The order of the low levels of Li₂H₂⁶⁺ (line, R = 1.25 bohr)

Two electrons move in the continuum around fixed nuclei: Li(1), H(1), H(2) and Li(2) lie on a line in that order, with spacing R, where R = 1.25. In atomic units Ĥ = h₁ + h₂ + 1/r₁₂, with h = −∇²/2 − 3/r_Li(1) − 1/r_H(1) − 1/r_H(2) − 3/r_Li(2). Energies omit the nuclear repulsion, 1/1.25 + 2·3/1.25 + 2·3/2.5 + 9/3.75 = 10.4. The point group is D∞h, of whose rotations about the z axis only multiples of 45° are used to sort the states. Levels are numbered 1¹Σg⁺, 2¹Σg⁺, … in each sector. How much of their order can be proved?

Bounds are rounded outwards (lower ones down, upper ones up). Gaps come from the printed numbers.

The states of h below −1.42 are counted by the eigenvalues above 1 of its Birman–Schwinger kernel. Expanding that in 2024 Sturmians, with a bound on the rest, shows that eigenvalue number 30 is at most 0.977, so there are only 29: 6×σg + 5×σu + 3×πu + 3×πg + δg + δu + φu. Gaussian orbitals |i⟩ approximate those, and 2×πu + 3×σg + 3×σu + πg more allow for correlation. Bounds on their residuals prove h ≥ Σ eᵢ|i⟩⟨i| − 1.42(1 − P), where P projects on all 41. These are the main ones used below, with their radius about the centre of charge, their mean inverse distance from each kind of centre (which shows where they sit) and their e:

orbital | √⟨r²⟩ | ⟨1/r_Li(1)⟩ | ⟨1/r_H(1)⟩ | e
1σg | 1.90 | 1.60 | 0.64 | −6.544
1σu | 1.90 | 1.62 | 0.63 | −6.535
2σg | 1.15 | 0.64 | 1.21 | −4.397
2σu | 1.50 | 0.74 | 1.06 | −3.439
1πu | 1.9 | 0.53 | 0.65 | −3.142
1πg | 2.2 | 0.59 | 0.55 | −2.862
3σg | 2.6 | 0.50 | 0.49 | −2.630

Without repulsion a configuration has its bare energy, the sum of its e. A state with an electron outside P is only known to lie above −6.544 − 1.42 = −7.964, a ceiling on every bound from these orbitals. Bazley's projection restores part of the repulsion: by Cauchy–Schwarz, 1/r₁₂ is at least the operator that is (Q r₁₂ Q)⁻¹ on a set Q of configurations and 0 elsewhere, so that replacement lowers every level. Here Q holds all 1681 products, and the true Ĥ in the same space gives upper bounds (35 s). Each gap is relative to the level's distance below the one-electron ion at −6.540.

level | leading configuration (uncertified) | its bare energy | lower | upper | gap
1¹Σg⁺ | (1σg)² 50% | −6.544 − 6.544 = −13.088 | −12.802 | −12.793 | 0.14%
1³Σu⁺ | 1σg 1σu over 99% | −6.544 − 6.535 = −13.079 | −12.802 | −12.793 | 0.14%
1¹Σu⁺ | 1σg 1σu 94% | −6.544 − 6.535 = −13.079 | −11.544 | −11.395 | 3.1%
2¹Σg⁺ | (1σu)² 47% | −6.535 − 6.535 = −13.070 | −11.544 | −11.394 | 3.1%
1³Σg⁺ | 1σg 2σg 96% | −6.544 − 4.397 = −10.941 | −10.427 | −10.416 | 0.28%
2³Σu⁺ | 1σu 2σg 97% | −6.535 − 4.397 = −10.932 | −10.413 | −10.403 | 0.26%
2¹Σu⁺ | 1σu 2σg 89% | −6.535 − 4.397 = −10.932 | −10.365 | −10.338 | 0.71%
3¹Σg⁺ | 1σg 2σg 89% | −6.544 − 4.397 = −10.941 | −10.362 | −10.334 | 0.74%
3³Σu⁺ | 1σg 2σu 95% | −6.544 − 3.439 = −9.983 | −9.397 | −9.377 | 0.70%
2³Σg⁺ | 1σu 2σu 95% | −6.535 − 3.439 = −9.974 | −9.392 | −9.372 | 0.71%
1³Πu | 1σg 1πu 80% | −6.544 − 3.142 = −9.686 | −9.287 | −9.280 | 0.26%
3¹Σu⁺ | 1σg 2σu 86% | −6.544 − 3.439 = −9.983 | −9.286 | −9.225 | 2.3%
1¹Πu | 1σg 1πu 77% | −6.544 − 3.142 = −9.686 | −9.280 | −9.272 | 0.29%
1¹Πg | 1σu 1πu 76% | −6.535 − 3.142 = −9.677 | −9.279 | −9.272 | 0.26%
1³Πg | 1σu 1πu 79% | −6.535 − 3.142 = −9.677 | −9.278 | −9.271 | 0.26%
4¹Σg⁺ | 1σu 2σu 87% | −6.535 − 3.439 = −9.974 | −9.278 | −9.217 | 2.3%
3³Σg⁺ | 1σg 3σg 64% | −6.544 − 2.630 = −9.174 | −8.872 | −8.865 | 0.30%
5¹Σg⁺ | 1σg 3σg 62% | −6.544 − 2.630 = −9.174 | −8.869 | −8.861 | 0.34%
4¹Σu⁺ | 1σu 3σg 60% | −6.535 − 2.630 = −9.165 | −8.868 | −8.861 | 0.30%
4³Σu⁺ | 1σu 3σg 61% | −6.535 − 2.630 = −9.165 | −8.868 | −8.861 | 0.30%
2³Πg | 1σg 1πg 72% | −6.544 − 2.862 = −9.406 | −8.850 | −8.831 | 0.83%
2³Πu | 1σu 1πg 73% | −6.535 − 2.862 = −9.397 | −8.845 | −8.827 | 0.79%

The same calculation puts every other level at −8.810 or above, so exactly 9·1 + 2·2 + 7·3 + 4·6 = 58 states lie lower, counting each level's spin and spatial degeneracy. The proved order is {1¹Σg⁺, 1³Σu⁺} < {1¹Σu⁺, 2¹Σg⁺} < 1³Σg⁺ < 2³Σu⁺ < {2¹Σu⁺, 3¹Σg⁺} < {3³Σu⁺, 2³Σg⁺} < {1³Πu, 3¹Σu⁺, 1¹Πu, 1¹Πg, 1³Πg, 4¹Σg⁺} < {3³Σg⁺, 5¹Σg⁺, 4¹Σu⁺, 4³Σu⁺} < {2³Πg, 2³Πu}, with chains of overlapping enclosures in braces. Within braces, 1³Πu lies below 1¹Πg, 1³Πg and 4¹Σg⁺. Repulsion puts 1³Πu below 4¹Σg⁺, although 1σg 1πu starts 0.288 above 1σu 2σu.

Separate Temple–Lehmann bounds with correlated Gaussians narrow 1¹Σg⁺ to [−12.793722, −12.7936986], 1³Σu⁺ to [−12.7936361, −12.7936243], 1¹Σu⁺ to [−11.4063216, −11.4062807], 2¹Σg⁺ to [−11.406024, −11.405961] and 3¹Σg⁺ to [−10.33704, −10.33683]. That sharpens the order to 1¹Σg⁺ < 1³Σu⁺ < 1¹Σu⁺ < 2¹Σg⁺ < 1³Σg⁺ < 2³Σu⁺ < 2¹Σu⁺ < 3¹Σg⁺ < {3³Σu⁺, 2³Σg⁺} < {1³Πu, 3¹Σu⁺, 1¹Πu, 1¹Πg, 1³Πg, 4¹Σg⁺} < {3³Σg⁺, 5¹Σg⁺, 4¹Σu⁺, 4³Σu⁺} < {2³Πg, 2³Πu}. Within braces, 1³Πu lies below 1¹Πg, 1³Πg and 4¹Σg⁺.

Where one configuration makes up at least half of both a triplet and a singlet of the same symmetry, the best of these enclosures test Hund's rule. The means are those of the pure configuration in each spin:

configuration | levels | ⟨r₁₂⟩ | ⟨1/r₁₂⟩ | singlet − triplet | lower level
1σg 1σu | 1³Σu⁺, 1¹Σu⁺ | 3.67, 0.746 | 0.278, 1.84 | [1.3873027, 1.3873554] | triplet
1σg 2σg | 1³Σg⁺, 3¹Σg⁺ | 2.09, 2.03 | 0.554, 0.664 | [0.07896, 0.09017] | triplet
1σu 2σg | 2³Σu⁺, 2¹Σu⁺ | 2.11, 2.03 | 0.558, 0.652 | [0.038, 0.075] | triplet
1σg 2σu | 3³Σu⁺, 3¹Σu⁺ | 2.19, 2.11 | 0.602, 0.747 | [0.091, 0.172] | triplet
1σu 2σu | 2³Σg⁺, 4¹Σg⁺ | 2.20, 2.12 | 0.596, 0.748 | [0.094, 0.175] | triplet
1σg 1πu | 1³Πu, 1¹Πu | 2.47, 2.41 | 0.505, 0.553 | [0.000, 0.015] | undecided
1σu 1πu | 1³Πg, 1¹Πg | 2.46, 2.44 | 0.506, 0.549 | [−0.008, 0.006] | undecided
1σg 3σg | 3³Σg⁺, 5¹Σg⁺ | 2.95, 2.93 | 0.438, 0.490 | [−0.004, 0.011] | undecided
1σu 3σg | 4³Σu⁺, 4¹Σu⁺ | 2.95, 2.93 | 0.440, 0.489 | [−0.007, 0.007] | undecided